Three electrons on a ring with two barriers

Three electrons (ħ = m = 1) move in the continuum on a ring of circumference 16, with −8 ≤ x ≤ 8, in the potential v(x) = 2χ[−1.5, −0.5] + 0.2χ[0.5, 1.5], where χ is 1 on its interval and 0 elsewhere. They have the softened Coulomb repulsion w(r) = 1/√(r² + 1) along the chord r = (16/π)|sin(πΔx/16)|. E is the lowest doublet without flux. What does a flux Φ of half a quantum do?

Bounds, including those on w and one-electron levels, are rounded outwards (lower ones down, upper ones up). Gaps come from the printed numbers.

The lowest one-electron levels are:
Φ | orbital | free wavenumber | energy to first order in v | certified at least
0 | 1 | 0 | 0 + 0.137 | 0.021
0 | 2, 3 | ±(1/8)π | 0.077 + 0.137 ± 0.122 | 0.087, 0.184
0 | 4, 5 | ±(1/4)π | 0.308 + 0.138 ± 0.101 | 0.340, 0.480
½ | 1, 2 | ±(1/16)π | 0.019 + 0.137 ± 0.133 | 0.022, 0.083
½ | 3, 4 | ±(3/16)π | 0.173 + 0.138 ± 0.110 | 0.195, 0.318
Dropping w gives E ≥ 2 × 0.021 + 0.087 = 0.129, and w ≥ w(16/π) ≥ 0.192 for each of three pairs raises that to 0.705.

A preliminary trial state gives E ≤ 1.05. Bazley's inequality w ≥ P[P(w + c)⁻¹P]⁻¹P − c holds for any projection P and shift c > 0. If P keeps the orbital products with energy under the cutoff 1.05 + 3c, all others stay at or above 1.05, and a finite matrix gives the bound. Projected singly, the pairs in the orbitals (1,1,2), even or odd under exchange, would trade means for harmonic means:
pair | number | ⟨w⟩ | 1/⟨1/(w + 0.02)⟩ − 0.02
(1,1) even | 1 | 0.451 | 0.348
(1,2) odd | 1.5 | 0.384 − 0.136 ≈ 0.248 | 0.232
(1,2) even | 0.5 | 0.384 + 0.136 ≈ 0.520 | 0.412
First order is about 0.129 + 0.451 + 1.5 × 0.248 + 0.5 × 0.520 ≈ 1.212. The cutoff 1.11 keeps 54 doublets and gives 1.038. The best trial state's main configurations in the first eight orbitals have these uncertified weights.
orbitals | energy | in that matrix's lowest state | in the best trial state
(1,1,2) | 2 × 0.021 + 0.087 = 0.129 | 0.6280 | 0.6190
(1,2,3) | 0.021 + 0.087 + 0.184 = 0.292 | 0.1658 | 0.1675
(2,3,3) | 0.087 + 2 × 0.184 = 0.455 | 0.0788 | 0.0803
(1,1,4) | 2 × 0.021 + 0.340 = 0.382 | 0.0550 | 0.0556
(1,3,4) | 0.021 + 0.184 + 0.340 = 0.545 | 0.0251 | 0.0255
(1,2,5) | 0.021 + 0.087 + 0.480 = 0.588 | 0.0166 | 0.0172
(3,3,4) | 2 × 0.184 + 0.340 = 0.708 | 0.0069 | 0.0078
all others | – | 0.0238 | 0.0271

Rayleigh–Ritz gives upper bounds, and gaps are relative to w's effect, 0.911.
c | cutoff | states | lower | upper | gap | time
0.02 | 1.11 | 54 | 1.0383 | 1.0418 | 0.38% | 30 ms
0.3 | 1.95 | 137 | 1.03983 | 1.04036 | 0.058% | 40 ms
1 | 4.05 | 456 | 1.040139 | 1.040213 | 0.0081% | 0.14 s
2 | 7.05 | 1115 | 1.040176 | 1.040197 | 0.0023% | 0.89 s
So 1.040176 ≤ E ≤ 1.040197. The trial state has ⟨Σw⟩ ≈ 0.803 and largest natural occupations 1.616, 0.988, 0.348, 0.034.

The same method encloses the other states.
state | bound without w | main orbitals and weight | lower | upper | minus E
lowest quartet at Φ = 0 | 0.292 | (1,2,3), 94% | 1.068072 | 1.068093 | [0.027875, 0.027917]
lowest doublet at Φ = ½ | 0.127 | (1,1,2), 62% | 1.037358 | 1.037381 | [−0.002839, −0.002795]
lowest quartet at Φ = ½ | 0.300 | (1,2,3), 94% | 1.075095 | 1.075112 | [0.034898, 0.034936]
The flux lowers the ground state by between 0.002795 and 0.002839. The ground state is a doublet at both fluxes.

Other repulsions give:
w | ground state at Φ = 0 | at Φ = ½ | shift
0.1/√(r² + 1) | doublet [0.23604, 0.23606] | doublet [0.23382, 0.23385] | [−0.00224, −0.00219]
0.25/√(r² + 1) | doublet [0.38635, 0.38639] | doublet [0.38409, 0.38412] | [−0.00230, −0.00223]
0.5/√(r² + 1) | doublet [0.61903, 0.61907] | doublet [0.61660, 0.61665] | [−0.00247, −0.00238]
1.5/√(r² + 1) | doublet [1.43021, 1.43026] | doublet [1.42721, 1.42726] | [−0.00305, −0.00295]